Ising model on the checkerboard lattice, with J₁, J₂, J₂′, J₃, J₄ and J₅′

The infinite checkerboard lattice consists of the integer points (x, y) with x + y odd, with metric R² = x² + y². Only symmetries that also keep the grid of points with x and y both even count. Each site has a spin σ = ±1, and H = Σ J σᵢσⱼ, counting each pair once, with couplings labelled by symmetry class.

class | R² | example | pairs per site
1 | 2 | (1,0) to (0,1) | 2
2 | 4 | (−1,0) to (1,0) | 1
2′ | 4 | (0,1) to (2,1) | 1
3 | 8 | (−1,0) to (1,2) | 2
4 | 10 | (3,0) to (0,1) | 4
5′ | 16 | (0,1) to (4,1) | 1

Bound the ground-state energy per site, E₀, for (J₁, J₂, J₂′, J₃, J₄, J₅′) = (4, 2, −1, 1, −1, −1), (3, 1, 2, 3, −1, −3), (3, 2, 1, 1, −1, −1) and (−6, 3, 3, 3, 2, −3).

With spatial averages C = ⟨σᵢσⱼ⟩, the energy per site is E = 2J₁C₁ + J₂C₂ + J₂′C₂′ + 2J₃C₃ + 4J₄C₄ + J₅′C₅′. An inequality that holds in every state of a small cluster can be averaged over all the cluster's symmetry images. That makes it a linear constraint on these moments in any configuration, periodic or not. Below, a, b, c, … are the values on a cluster's sites, in order, and brackets give the classes of their pairs. Each step adds a constraint that the last optimum violates, and minimizes E again. The steps were picked from a wider search, with the final certificate known.

For (4, 2, −1, 1, −1, −1), E = 8C₁ + 2C₂ − C₂′ + 2C₃ − 4C₄ − C₅′. Term by term, E ≥ −18 at the moments (C₁, C₂, C₂′, C₃, C₄, C₅′) = (−1, −1, 1, −1, 1, 1).
On the triangle a (0,−1), b (3,0), c (1,2) [bc in class 3; ab, ac in 4], ⟨(b+c−a)²⟩ = 3 + 2C₃ − 4C₄ ≥ 1, as the sum is odd, so L₁ = 1 + C₃ − 2C₄ ≥ 0. It was −2 at the last optimum; now linear programming gives E ≥ −14 at (−1, −1, 1, −1, 0, 1).
On the right triangle a (−1,0), b (1,0), c (0,1) [ac, bc in 1; ab in 2], (a+b+c)² ≥ 1 gives L₂ = 1 + 2C₁ + C₂ ≥ 0. It was −2; now E ≥ −10 at (−1, 1, 1, −1, 0, 1).
On (1,0), (−2,1), (0,1) [ac in 1; bc in 2′; ab in 4], (a−b+c)² ≥ 1 gives L₃ = 1 + C₁ − C₂′ − C₄ ≥ 0. It was −1; now E ≥ −9 at (−1, 1, 0, −1, 0, 1).
On (1,0), (0,1), (4,1) [ab in 1; ac in 4; bc in 5′], (a+b−c)² ≥ 1 gives L₄ = 1 + C₁ − C₄ − C₅′ ≥ 0. It was −1; now E ≥ −8 at (−1, 1, 0, −1, 0, 0).
On (0,−1), (1,0), (2,1) [ab, bc in 1; ac in 3], (a+b+c)² ≥ 1 gives L₅ = 1 + 2C₁ + C₃ ≥ 0. It was −2; now E ≥ −6 at (−1, 1, −1, 1, 1, −1).
The certificate is E + 6 = L₁ + 2L₂ + L₃ + L₄ + L₅, in which no term is negative. From above, a search of periodic cells suggests σ = −1 only at (1,0), (0,1), (2,1), (1,2), with periods (4,0), (0,4) (8-site 2×2 cell). Per cell 8 of 16, 8 of 8, 0 of 8, 16 of 16, 16 of 32 and 0 of 8 pairs are antiparallel, and the moments are (0, −1, 1, −1, 0, 1), so E₀ = −6.
Relative to the ordering energy (a uniformly random configuration’s energy minus this one’s), 6, the gap went 200%, 133%, 67%, 50%, 33%, 0, and dropping one constraint reopens it to 33% (L₁), 67% (L₂), 33% (L₃), 33% (L₄) or 33% (L₅). The simpler choice of σ = −1 only where x ≡ 1 mod 2 (2-site cell) has moments (−1, 1, 1, 1, −1, 1), so the certificate's nonzero term is L₁ = 4, and it lies 4 above the lower bound.

For (3, 1, 2, 3, −1, −3), E = 6C₁ + C₂ + 2C₂′ + 6C₃ − 4C₄ − 3C₅′. With L₁ to L₅, E ≥ −12 at (0, −1, −1, −1, 0, 1).
On (−1,0), (1,0), (1,2) [ab in 2; bc in 2′; ac in 3], (a+b+c)² ≥ 1 gives L₆ = 1 + C₂ + C₂′ + C₃ ≥ 0. It was −2; now E ≥ −10 at (0, 1, −1, −1, 0, 1).
The certificate is E + 10 = 2L₁ + 3L₅ + L₆ + (1 + C₂′) + 3(1 − C₅′). Take σ = −1 only at (1,0), (3,0), (0,1), (0,3), with periods (4,0), (0,4) (8-site 2×2 cell). Per cell 8 of 16, 0 of 8, 8 of 8, 16 of 16, 16 of 32 and 0 of 8 pairs are antiparallel, which matches the optimum, so E₀ = −10.
Relative to the ordering energy, 10, the gap went 20%, 0, and dropping one constraint reopens it to 10% (L₁), 30% (L₅) or 20% (L₆). For general couplings the multipliers are (2J₃ − J₁ − J₂ − 2J₄)/2 on L₁, J₁ + J₂ − 2J₃ − 2J₄ on L₄, (J₁ − J₂ + 2J₃ + 2J₄)/2 on L₅, J₂ on L₆, J₂′ − J₂ on (1 + C₂′) and 2J₃ + 2J₄ − J₁ − J₂ − J₅′ on (1 − C₅′). Varying J₄ alone, the proof holds for −5/2 ≤ J₄ ≤ −1.

For (3, 2, 1, 1, −1, −1), E = 6C₁ + 2C₂ + C₂′ + 2C₃ − 4C₄ − C₅′. With L₁ to L₆, E ≥ −6 at (−1, 1, −1, 1, 1, −1).
On a (1,0), b (−2,1), c (0,1), d (2,1), e (1,2) [ac, ad, ce, de in 1; ae, bc, cd in 2′; ab, be in 4; bd in 5′], ⟨(a−b+c+d+e)²⟩ = 5 + 8C₁ + 2C₂′ − 4C₄ − 2C₅′ ≥ 1, so L₇ = 2 + 4C₁ + C₂′ − 2C₄ − C₅′ ≥ 0. It was −4; now E ≥ −5 at (−1/4, −1/2, 0, −1/2, 1/4, 1/2).
On the centred square a (0,−1), b (2,−1), c (1,0), d (0,1), e (2,1) [ac, bc, cd, ce in 1; ad, be in 2; ab, de in 2′; ae, bd in 3], ⟨(a+b+c+d+e)²⟩ = 5 + 8C₁ + 4C₂ + 4C₂′ + 4C₃ ≥ 1, so L₈ = 1 + 2C₁ + C₂ + C₂′ + C₃ ≥ 0. It was −1/2; now E ≥ −14/3 at (−1/3, −1/3, 1/3, −1/3, 1/3, 1/3).
On a (1,−2), b (0,−1), c (2,−1), d (−1,0), e (1,0), f (3,0), g (0,1), k (2,1), l (1,2), add these lines, whose means follow the arrows:
  ab + ac + bd + be + ce + cf + dg + eg + ek + fk + gl + kl → 12C₁
  bg + ck → 2C₂
  ad + af + dl + fl → 4C₃
  −(ag + ak + bf + bl + cd + cl + dk + fg) → −8C₄
  −2al → −2C₅′
Over 2⁹ states the least sum is −8, so L₉ = 4 + 6C₁ + C₂ + 2C₃ − 4C₄ − C₅′ ≥ 0. It was −2/3, but (−1/6, −2/3, 0, 0, 1/2, 1/3) still reaches −14/3.
On (0,−1), (3,0), (0,1) [ac in 2; ab, bc in 4], (a−b+c)² ≥ 1 gives L₁₀ = 1 + C₂ − 2C₄ ≥ 0. It was −2/3; now E ≥ −30/7 at (−2/7, −3/7, 1/7, −1/7, 2/7, 3/7).
On a (1,−2), b (0,−1), c (4,−1), d (1,0), e (0,1), f (4,1), g (1,2), add:
  ab + bd + de + eg → 4C₁
  cf → C₂
  −(ac + ae + bg + cd + df + fg) → −6C₄
  −(ag + bc + ef) → −3C₅′
Over 2⁷ states the least sum is −4, so L₁₁ = 4 + 4C₁ + C₂ − 6C₄ − 3C₅′ ≥ 0. It was −4/7; now E ≥ −38/9 at (−1/3, −1/3, 1/9, −1/9, 1/3, 1/9).
The certificate is E + 38/9 = (1/9)L₇ + (8/9)L₈ + (5/9)L₉ + (4/9)L₁₀ + (1/9)L₁₁. Take σ = −1 only at (4,−1), (1,0), (0,1), (2,1), (4,1), (−1,2), (2,3), (−1,4), (1,4), with periods (6,0), (0,6) (18-site 3×3 cell). Per cell 24 of 36, 12 of 18, 8 of 18, 20 of 36, 24 of 72 and 8 of 18 pairs are antiparallel, which matches the optimum, so E₀ = −38/9.
Relative to the ordering energy, 38/9, the gap went 42%, 18%, 11%, 11%, 1.5%, 0, and dropping one constraint reopens it to 6.6% (L₇), 11% (L₈), 6.6% (L₉), 4.2% (L₁₀) or 1.5% (L₁₁). For general couplings the multipliers are (J₁ + J₂ − J₂′ − 2J₃ + 2J₄)/2 on L₂, (3J₁ − 3J₂ + 4J₂′ − 8J₃ − 6J₄ + 4J₅′)/9 on L₇, (3J₂ + 5J₂′ + 8J₃ + 6J₄ − 3J₁ − 4J₅′)/9 on L₈, (3J₁ − 3J₂ − 5J₂′ + 10J₃ − 6J₄ + 4J₅′)/18 on L₉, (3J₂ + 5J₂′ + 14J₅′ − 3J₁ − 10J₃ − 30J₄)/18 on L₁₀ and (3J₂ + 2J₃ + 6J₄ − 3J₁ − J₂′ − 10J₅′)/18 on L₁₁. Varying J₅′ alone, the proof holds for −5/4 ≤ J₅′ ≤ −4/5. Below −5/4 the structure is beaten by σ = −1 only at (1,0), (0,1), (2,1), (1,2), with periods (4,0), (0,4) (8-site 2×2 cell), with moments (0, −1, 1, −1, 0, 1). Above −4/5 it is beaten by σ = −1 only where 3x + y ≡ 1, 3 mod 8 (8-site cell), with moments (−1/2, 0, 0, 0, 1/2, −1).

For (−6, 3, 3, 3, 2, −3), E = −12C₁ + 3C₂ + 3C₂′ + 6C₃ + 8C₄ − 3C₅′. With L₁ to L₁₁, E ≥ −29 at (1, −1, 1, −1, −1, 1).
On the sites of L₅, (a−b+c)² ≥ 1 gives L₁₂ = 1 − 2C₁ + C₃ ≥ 0. It was −2; now E ≥ −23 at (1, −1, −1, 1, −1, 1).
On the sites of L₄, (a−b+c)² ≥ 1 gives L₁₃ = 1 − C₁ + C₄ − C₅′ ≥ 0. It was −2; now E ≥ −17 at (1, −1, −1, 1, −1, −1).
On (1,0), (0,1), (2,1) [ab, ac in 1; bc in 2′], (b+c−a)² ≥ 1 gives L₁₄ = 1 − 2C₁ + C₂′ ≥ 0. It was −2; now E ≥ −31/2 at (1/2, −1, 0, 0, −1, −1/2).
On the sites of L₁, (a+b+c)² ≥ 1 gives L₁₅ = 1 + C₃ + 2C₄ ≥ 0. It was −1; now E ≥ −13 at (1/2, −1, 0, 0, −1/2, 0).
On the sites of L₂, (a+b−c)² ≥ 1 gives L₁₆ = 1 − 2C₁ + C₂ ≥ 0. It was −1; now E ≥ −35/3 at (1/3, −1/3, −1/3, −1/3, −1/3, 1/3).
On the sites of L₈, ⟨(a+b−c+d+e)²⟩ = 5 − 8C₁ + 4C₂ + 4C₂′ + 4C₃ ≥ 1, so L₁₇ = 1 − 2C₁ + C₂ + C₂′ + C₃ ≥ 0. It was −2/3; now E ≥ −10 at (1/2, 0, 0, 0, −1/2, 0).
On a (0,−1), b (−1,0), c (−2,1), d (2,1), e (1,2) [ab, bc, de in 1; ac, ad, be in 3; ae, bd, ce in 4; cd in 5′], ⟨(a−b+c−d+e)²⟩ = 5 − 6C₁ − 2C₃ + 6C₄ − 2C₅′ ≥ 1, so L₁₈ = 2 − 3C₁ − C₃ + 3C₄ − C₅′ ≥ 0. It was −1; now E ≥ −29/3 at (1/3, −1/3, 1/3, −1/3, −1/3, 1/3).
On a (1,−2), b (0,−1), c (2,−1), d (−1,0), e (1,0), f (−2,1), g (0,1), k (2,1), l (−1,2), m (1,2), add:
  −2(ac + bd + be + ce + dg + eg + fl + gl) − 3(ab + df + ek + gm) → −28C₁
  2(ck + lm) → 4C₂
  2(bc + dl) → 4C₂′
  2(ad + bf + bk + dm) → 8C₃
  4(cm + kl) + 3(bm + dk) + 2(ak + bl + cd + fm) + ag + ef → 24C₄
  −4(am + fk) → −8C₅′
  2cl − 2af → 0, in a further class 6, with R² = 18
Over 2¹⁰ states the least sum is −20, so L₁₉ = 5 − 7C₁ + C₂ + C₂′ + 2C₃ + 6C₄ − 2C₅′ ≥ 0. It was −2/3; now E ≥ −47/5 at (1/5, −3/5, 3/5, −3/5, −1/5, 3/5).
The certificate is E + 47/5 = (9/10)L₁₂ + (11/5)L₁₃ + (17/10)L₁₅ + (13/5)L₁₇ + (2/5)L₁₉. Take σ = −1 only where 5x − y ≡ 1, 3, 7, 11, 17 mod 20 (20-site cell). Per cell 16 of 40, 10 of 20, 10 of 20, 32 of 40, 48 of 80 and 4 of 20 pairs are antiparallel, and the moments are (1/5, 0, 0, −3/5, −1/5, 3/5), so E₀ = −47/5.
Relative to the ordering energy, 47/5, the gap went 209%, 145%, 81%, 65%, 38%, 24%, 6.4%, 2.8%, 0, and dropping one constraint reopens it to 6.4% (L₁₂), 5.2% (L₁₃), 9.0% (L₁₅), 7.9% (L₁₇) or 2.8% (L₁₉). The simpler choice of σ = −1 only at (1,0), (3,0), (0,1), (0,3), with periods (4,0), (0,4) (8-site 2×2 cell) has moments (0, 1, −1, −1, 0, 1), so the certificate's nonzero term is L₁₉ = 1, and it lies (2/5)·1 = 2/5 above the lower bound.

The searches whose results were kept took 0.7 s.